The transverse-field Ising model on a gyroelongated pentagonal pyramid, at Γ = 4

With Pauli matrices on 11 sites, H = C − Γ Σ Xᵢ and C = Σ J ZᵢZⱼ over 25 bonds:
J = 1 on the path 1–2–…–10, 1–5, 1–6, 1–7, 1–11, 2–7, 2–8, 2–11, 3–8, 3–9, 3–11, 4–9, 4–10, 4–11, 5–10, 5–11, 6–10
Bound the lowest energy E₀.

Bounds are rounded outwards (lower ones down, upper ones up), and the values g(b) are rounded down before they are summed. Errors come from the printed bounds.

C is least, −9, in 50 configurations, such as {1,2,4,6,8} down, which frustrates 1–2, 1–6, 2–8, 3–9, 3–11, 5–10, 5–11, 9–10. So −9 − 11×4 = −53 ≤ E₀ ≤ −44, the energy with every X = 1. Give each site half of its bonds' energy, of size at most ½Σ|J|. Xᵢ anticommutes with that, so E₀ ≥ −5×√(4² + 2²) − 6×√(4² + 2.5²) ≥ −50.663. That ignores frustration. Sharing out only 0.65C, and bounding the rest by C's minimum, E₀ ≥ −0.35×9 − 5×√(4² + 1.3²) − 6×√(4² + 1.625²) ≥ −50.085.

No off-diagonal element is positive, so E₀ ≥ min Hψ/ψ over configurations, for any ψ > 0 (Barta). Take ψ = r^(C/2) with r = 0.8992. If flipping site i raises C by 2bᵢ, then Hψ/ψ = Σ g(bᵢ) with g(b) = −b/2 − 4×0.8992ᵇ, which is at least −4.852 at b = 5, −4.616 at 4, −4.409 at 3, −4.235 at 2, −4.097 at 1, −4 at 0, −3.949 at −1, −3.948 at −2, −4.002 at −3, −4.119 at −4, −4.305 at −5. The worst configuration at each value of C:
C | configurations | down spins of the worst | Hψ/ψ
−9 | 50 | {1,2,4,6,8} | g(5) + g(4) + 2g(2) + 5g(1) + 2g(0) ≥ −46.423
−7 | 130 | {1,4,6,8} | g(5) + g(4) + g(3) + 2g(2) + g(1) + 2g(0) + 3g(−1) ≥ −46.291
−5 | 262 | {1,2,4,6} | g(5) + g(3) + 2g(2) + 3g(1) + g(0) + g(−1) + 2g(−2) ≥ −45.867
−3 | 370 | {2,4,6} | 2g(5) + g(4) + 2g(0) + 4g(−1) + 2g(−2) ≥ −46.012
−1 | 320 | {4,6,8} | g(5) + 2g(4) + 3g(0) + 2g(−1) + 3g(−3) ≥ −45.988
1 | 290 | {1,4,6} | g(5) + g(3) + g(2) + g(1) + 2g(0) + g(−1) + g(−2) + 2g(−3) + g(−4) ≥ −45.613
3 | 220 | {1,6,8} | g(4) + g(3) + 2g(2) + 2g(−1) + 2g(−2) + 2g(−3) + g(−5) ≥ −45.598
5 | 132 | {1,3} | 2g(5) + 2g(−1) + 4g(−2) + 2g(−3) + g(−4) ≥ −45.517
7 | 130 | {2,6} | g(5) + g(4) + g(0) + g(−1) + 2g(−2) + 3g(−3) + g(−4) + g(−5) ≥ −45.743
9 | 80 | {6,8} | 2g(4) + g(0) + 2g(−2) + 4g(−3) + 2g(−5) ≥ −45.746
11 | 30 | {1,6} | g(3) + g(2) + g(0) + g(−1) + g(−2) + 2g(−3) + 2g(−4) + 2g(−5) ≥ −45.393
13 | 10 | {6,7} | 2g(2) + g(−1) + 2g(−2) + 2g(−3) + g(−4) + 3g(−5) ≥ −45.353
15 | 12 | {1} | g(5) + 2g(−2) + 3g(−3) + 3g(−4) + 2g(−5) ≥ −45.721
17 | 10 | {6} | g(4) + 2g(−2) + 2g(−3) + 2g(−4) + 4g(−5) ≥ −45.974
25 | 2 | {} | 5g(−4) + 6g(−5) ≥ −46.425
So Barta's bound is E₀ ≥ −46.425.

The eigenvector certifies −45.30303 ≤ E₀ ≤ −45.30302. It has mean X ≈ 0.97, and weight ≈ 0.064 on the 50 minima of C. Optimized Barta and Rayleigh bounds, with sizes counted after symmetry, and errors from that upper end relative to the 1.30302 that it gains below −44:
  log ψ ∝ C (1 parameter): −46.419 (86%) and −45.292 (0.85%)
  a weight per bond (4 parameters): −46.274 (75%) and −45.2934 (0.74%)
  + ZᵢZⱼ at distance 2 (8 parameters): −45.490 (14%) and −45.30252 (0.038%)
  + all ZᵢZⱼ (9 parameters): −45.389 (6.6%) and −45.30294 (<0.01%)
  + any function of each bᵢ (17 parameters): −45.320 (1.3%) and −45.30302 (<0.01%)
Minimizing ⟨H⟩ subject only to ⟨O†O⟩ ≥ 0 needs no enumeration. It gives −45.329 (2.0%; 30 moments) with O spanned by 1 and single Paulis, −45.329 (2.0%; 80 moments) with bond ZZ too and −45.30353 (0.039%; 596 moments, 2 s) with all bond strings.

The two simple lower bounds at other fields, each retuned, with wC shared out among the sites and the rest bounded by C's minimum:
Γ | w | anticommutation ≥ | r | Barta ≥ | E₀ ≤
0.25 | 0.05 | −11.58 | 0.575 | −10.43 | −9.79
1 | 0.15 | −19.28 | 0.749 | −16.42 | −14.83
3 | 0.5 | −39.82 | 0.8741 | −35.98 | −34.65
10 | 1 | −112.84 | 0.9543 | −111.14 | −110.57